A ring of 23 squares around 1/4 of a flux quantum

· · A B C D E
F G H I J K L
M N ○ ○ O · ·
P ○ ○ ○ Q R ·
S T U V W · ·

A flux f = 1/4 threads the hole ○, and the lettered unit squares are field-free, with Neumann walls. Bound the lowest eigenvalue λ₁ of the continuum magnetic Laplacian.

Bounds, including those on the difference between two levels, are rounded outwards (lower ones down, upper ones up). Gaps and that difference come from the printed bounds.

For an upper bound, let ψ have constant modulus, and let its phase change only across the strips from the hole to the outside: O, P, T, U and V of length 1; AH, BI, GN, MN and QR of length 2. They cross at right angles in N, and add like resistors, to Σ1/length = 15/2, so λ₁ ≤ (π/2)²/(23×15/2) ≤ 0.0144.

From below, split ψ into its means on the squares and a remainder, which costs at least π². That gives 1/λ₁ ≤ 1/a + 1/π², where a is the lowest level of the squares' graph Laplacian, with the phase π/2 on ST. Less 0.00843, that matrix has these Gaussian pivots:

square | neighbours | diagonal | pivot
A | B H | 1.99157 | 1.992
B | A C I | 2.99157 | 2.489
C | B D J | 2.99157 | 2.590
D | C E K | 2.99157 | 2.605
E | D L | 1.99157 | 1.608
F | G M | 1.99157 | 1.992
G | F H N | 2.99157 | 2.489
H | A G I | 2.99157 | 1.968
I | B H J | 2.99157 | 1.736
J | C I K O | 3.99157 | 2.642
K | D J L | 2.99157 | 1.914
L | E K | 1.99157 | 0.476
M | F N P | 2.99157 | 2.347
N | G M | 1.99157 | 0.727
O | J Q | 1.99157 | 1.127
P | M S | 1.99157 | 1.114
Q | O R W | 2.99157 | 2.072
R | Q | 0.99157 | 0.509
S | P T | 1.99157 | 1.067
T | S U | 1.99157 | 1.054
U | T V | 1.99157 | 1.043
V | U W | 1.99157 | 1.033
W | Q V | 1.99157 | 5.9×10⁻⁶

All 23 are positive, so a > 0.00843 and λ₁ ≥ 0.00842. On Crouzeix–Raviart triangles of diameter h:

h | edges | Liu's bound | linear Ritz | gap/Ritz | time
1 | 156 | 0.0091 | 0.0112 | 19% | 50 ms
1/2 | 588 | 0.00967 | 0.01048 | 7.7% | 70 ms
1/4 | 2280 | 0.00989 | 0.01022 | 3.2% | 0.1 s
1/8 | 8976 | 0.00999 | 0.01012 | 1.3% | 0.5 s

Given Liu's bound on a higher level, Lehmann–Goerisch with quartic elements encloses two.

f | graph bound | given | λ₁ | λ₂ | strips' bound
1/16 | 0.000543 | λ₃ ≥ 0.2 | 0.0006495 to 0.0006496 | 0.1385 to 0.1386 | π²/11040 ≤ 0.000894
1/8 | 0.00215 | λ₃ ≥ 0.21 | 0.002583 to 0.002584 | 0.1280 to 0.1281 | π²/2760 ≤ 0.00358
1/4 | 0.00842 | λ₃ ≥ 0.233 | 0.01005 to 0.01006 | 0.1020 to 0.1021 | π²/690 ≤ 0.0144
3/8 | 0.0175 | λ₃ ≥ 0.25 | 0.02095 to 0.02096 | 0.07838 to 0.07840 | 3π²/920 ≤ 0.0322
7/16 | 0.0218 | λ₃ ≥ 0.255 | 0.02600 to 0.02602 | 0.07000 to 0.07001 | 49π²/11040 ≤ 0.0439
1/2 | 0.0237 | λ₃ ≥ 0.257 | 0.02824 to 0.02825 | 0.06665 to 0.06666 | 2π²/345 ≤ 0.0573

At f = 1/2 they avoid crossing by 0.0384 to 0.0385, and the lower quartic state has these probabilities, in percent and uncertified:

  ·   · 6.1 6.5 6.9 7.4 7.8
3.9 4.5 5.6 6.2 6.4 7.2 7.7
3.1 3.8   ○   ○ 4.9   ·   ·
1.6   ○   ○   ○ 3.2 3.4   ·
0.7 0.1 0.1 0.9 2.0   ·   ·